A two-dimensional donor in a disc with a magnetic field: local-energy bounds

In effective atomic units, H = ½(−i∇ + A)² − 1/r acts in the 2D continuum region r < 8, with ψ = 0 at r = 8. The vector potential A_φ = 0.05r describes a uniform field B = 0.1. States go as e^(imφ). Bound E, the lowest level with m = 1, from both sides. Levels are counted within that sector.

Bounds, including intermediate ones, are rounded outwards (lower ones down, upper ones up). Gaps and shortfalls come from the printed numbers.

Here ½(m/r + A_φ)² = 0.5/r² + 0.05 + 0.00125r². The terms 0.05 + 0.00125r² are at least 0.05. Removing the wall at r = 8 lowers every level, to the Coulomb level n = 1 + 1/2 = 3/2, so E ≥ −1²/(2·1.5²) + 0.05 ≥ −0.1723. The tangent 1/r ≤ (1/2)/r² + 1/2 turns the empty cavity's Bessel order 1 into 0. That function's first positive zero exceeds 2.404, so E ≥ 2.404²/128 − 1/2 + 0.05 ≥ −0.4049.

Put r = 8x and write the radial function as r f(x). On 0 < x < 1,
  Hf = [−25x f″ − 75f′ − (400 − 160x − 256x³)f]/(3200x).
The boundary condition is f(1) = 0. If f > 0 inside, E lies between the extremes of the local energy e = Hf/f (Barta). For e to stay finite, f needs f′(0) = −(16/3)f(0) (the cusp) and f″(1) = −3f′(1).

For f = a₀ + a₁x + a₂x² + a₃x³ that means 16a₀ + 3a₁ = 0, a₀ + a₁ + a₂ + a₃ = 0 and 3a₁ + 8a₂ + 15a₃ = 0, so f = 3 − 16x + 21x² − 8x³ = (1 − x)(3 − 13x + 8x²). It has a zero between 0 and 1/2, since f(1/2) = −3/4, and gives no bound.

Degree 6 allows:
  f = (1 − x)(69 − 299x + 590x² − 624x³ + 342x⁴ − 76x⁵) = 69 − 368x + 889x² − 1214x³ + 966x⁴ − 418x⁵ + 76x⁶,
  f′ = −368 + 1778x − 3642x² + 3864x³ − 2090x⁴ + 456x⁵,
  f″ = 1778 − 7284x + 11592x² − 8360x³ + 2280x⁴,
  3200x·Hf = −19560x + 40770x² + 65904x³ − 309098x⁴ + 458144x⁵ − 408064x⁶ + 259456x⁷ − 107008x⁸ + 19456x⁹,
  e = (−9780 + 10605x + 43557x² − 110992x³ + 118080x⁴ − 85952x⁵ + 43776x⁶ − 9728x⁷)/(110400 − 478400x + 944000x² − 998400x³ + 547200x⁴ − 121600x⁵).
Expand both polynomials in x^j(1 − x)^(7 − j):
j | numerator | denominator | ratio
0 | −9780 | 110400 | −0.089
1 | −57855 | 294400 | −0.197
2 | −98193 | 392000 | −0.250
3 | −76432 | 409600 | −0.187
4 | −20518 | 289600 | −0.071
5 | −8399 | 112000 | −0.075
6 | −4901 | 27200 | −0.180
7 | −434 | 3200 | −0.136
The denominators are positive, so f has no other zero and e is a weighted mean of the ratios. Rows 2 and 4, rounded outwards, prove −0.251 ≤ E ≤ −0.070. Subdivision sharpens that to −0.178 ≤ E ≤ −0.088, with e least near x = 0.40.

Degree 9 does better:
  f = (1 − x)(72 − 312x + 692x² − 1030x³ + 1125x⁴ − 902x⁵ + 500x⁶ − 169x⁷ + 26x⁸) = 72 − 384x + 1004x² − 1722x³ + 2155x⁴ − 2027x⁵ + 1402x⁶ − 669x⁷ + 195x⁸ − 26x⁹,
  f′ = −384 + 2008x − 5166x² + 8620x³ − 10135x⁴ + 8412x⁵ − 4683x⁶ + 1560x⁷ − 234x⁸,
  f″ = 2008 − 10332x + 25860x² − 40540x³ + 42060x⁴ − 28098x⁵ + 10920x⁶ − 1872x⁷,
  3200x·Hf = −35680x + 182710x² − 425128x³ + 537801x⁴ − 269776x⁵ − 272277x⁶ + 653600x⁷ − 639602x⁸ + 400512x⁹ − 175424x¹⁰ + 49920x¹¹ − 6656x¹²,
  e = (−35680 + 147030x − 278098x² + 259703x³ − 10073x⁴ − 282350x⁵ + 371250x⁶ − 268352x⁷ + 132160x⁸ − 43264x⁹ + 6656x¹⁰)/(230400 − 998400x + 2214400x² − 3296000x³ + 3600000x⁴ − 2886400x⁵ + 1600000x⁶ − 540800x⁷ + 83200x⁸).
Expand both polynomials in x^j(1 − x)^(10 − j):
j | numerator | denominator | ratio
0 | −35680 | 230400 | −0.15486
1 | −209770 | 1305600 | −0.16067
2 | −560428 | 3596800 | −0.15581
3 | −953601 | 6124800 | −0.15570
4 | −1121176 | 7049600 | −0.15904
5 | −928093 | 5766400 | −0.16095
6 | −535870 | 3401600 | −0.15753
7 | −223275 | 1424000 | −0.15679
8 | −65492 | 409600 | −0.15989
9 | −11581 | 73600 | −0.15735
10 | −1018 | 6400 | −0.15906
Rows 5 and 0 prove −0.16095 ≤ E ≤ −0.15486. Subdivision sharpens that to −0.15907 ≤ E ≤ −0.15486, with e least at x = 1.

The next level in the sector is Δ ≈ 0.274 higher. Polynomials fitted to flatten e about a numerical solution's energy, checked exactly, give:
degree | lower | upper | gap/Δ | seconds
5 | −0.28 | 0.02 | 1.1 | 0.008
7 | −0.164 | −0.149 | 0.055 | 0.01
9 | −0.15789 | −0.15732 | 0.0021 | 0.01
11 | −0.157615 | −0.157601 | 5.1e-5 | 0.02
14 | −0.157608050 | −0.157608013 | 1.4e-7 | 0.04

At E ≈ −0.1576 the eigenfunction's series begins 1 − 5.33x + 14.0x² − 24.4x³ + 32.2x⁴ − 34.8x⁵, and f/72 begins 1 − 5.33x + 13.9x² − 23.9x³ + 29.9x⁴ − 28.2x⁵. The printed f of degree 9 has ⟨r⟩ ≈ 2.724, against 2.727 for the eigenfunction (both uncertified). Its bounds are 0.015 Δ apart, while its mean energy is only 1.7e-6 Δ above E (from unrounded values). The comparison bounds fall short of the best upper bound by 0.054 Δ (free atom) and 0.90 Δ (inverse-square tangent).

The sector's lowest level of H + gr² is concave in g, with slope ⟨r²⟩. Local-energy bounds put it above −0.1567115 at g = 0.0001, above −0.1585094 at g = −0.0001 and below −0.1576080 at g = 0. The two chords give 8.965 ≤ ⟨r²⟩ ≤ 9.014.